Torsional levels of benzyl bromide

Let φ be the Br–C–C–C dihedral angle of benzyl bromide (SMILES BrCc1ccccc1). In cm⁻¹, on 2π-periodic functions,

H = −(d/dφ)F(d/dφ) + V, F = 0.526 + 0.061 cos 2φ,
V = 374 + 371 cos 2φ + 3 cos 4φ + 6 cos 6φ.

V was fitted to MP2/def2-TZVP energies along a relaxed scan (rms error 0.7 cm⁻¹), and F to the inverse reduced moment of inertia; the rounded numbers define H. Let E₀ < E₁ < … be the levels whose states are even in φ and have period π. Bound the ground level E₀ and the spacings above it, and find what they prove about the shape of benzyl bromide. All claims are about this model, not about experiment.

Bounds, including derived ones, the tabulated min U and any figure marked "at least" or "at most", are rounded outwards (lower ones down, upper ones up). Percentages come from the printed numbers.

Between 0° and 90°, V peaks at 0° (754.0). The well at 90° has V = 0.000 and V″ = 1652.00, so its harmonic quantum is √(2·0.465000·1652.00) = 39.196 and its harmonic ground level 19.598.

For any S(φ), Barta's inequality with exp S gives E₀ ≥ min U, where U = V − (FS′)′ − FS′². A cosine series S makes U a polynomial in cos 2φ, whose minimum is checked by Sturm's theorem.

S = −10.43 cos 2φ gives U ≈ 259.558 + 342.419 cos 2φ + 114.897 cos 4φ + 12.636 cos 6φ, with the minimum 19.362 at 84°.

S = −11.58245 cos 2φ − 0.28044 cos 4φ gives a U with the minima 19.45696 at 79° and 19.45688 at 90°.

S = −12.85977 cos 2φ − 0.793758 cos 4φ − 0.086595 cos 6φ gives a U with the minima 19.463143 at 75° and 19.463134 at 85°.

cosines in S | best min U found | distance to the upper bound 19.463364, relative to the zero-point energy 19.5 | time
1 | 19.36 | 0.53% | 80 ms
2 | 19.4568 | 0.034% | 100 ms
3 | 19.46313 | 0.0012% | 200 ms

Excited levels need another argument. Keep cos mφ for even m ≤ M. Within the omitted waves H ≥ 0.465m², and only the first 3 of them couple back, so a finite matrix bounds every level from below. That floor passes E₁ only from m ≈ √(95.54/0.465) = 14.3. The upper ends are Ritz values, and the results after this table use M = 42. Rows that would repeat the one above are left out.

M | E₀ | E₁ | time
6 | [−69, 35] | [46, 244] | 6 ms
12 | [−14, 21] | [24, 116] | 6 ms
18 | [19.414, 19.476] | [71, 97] | 8 ms
24 | [19.46329, 19.46341] | [95.512, 95.546] | 10 ms
30 | [19.463363, 19.463364] | [95.536217, 95.536259] | 10 ms
36 | [19.463363, 19.463364] | [95.536239, 95.536240] | 10 ms

In this table Barta's bound with 3 cosines is passed at M = 24. The lowest harmonic level, 19.598, is too high by at least 0.13.

With E₁ in [95.536239, 95.536240], the spacing E₁ − E₀ is 76.072 to 76.073. The same truncation works in the other sectors, where the bounds are subtracted before rounding. Among sin mφ with even m, the lowest level is 38.418 to 38.419 above E₀. Among cos mφ with odd m, the lowest level is 38.418 to 38.419 above E₀. Among sin mφ with odd m, the lowest level is at most 4×10⁻¹⁰ above E₀. E₀ is about 734.5 below the lowest peak, at 0°.

Gaps and ratios use the printed bounds unless stated. Intermediate decimals and uncertified values are each rounded from full precision.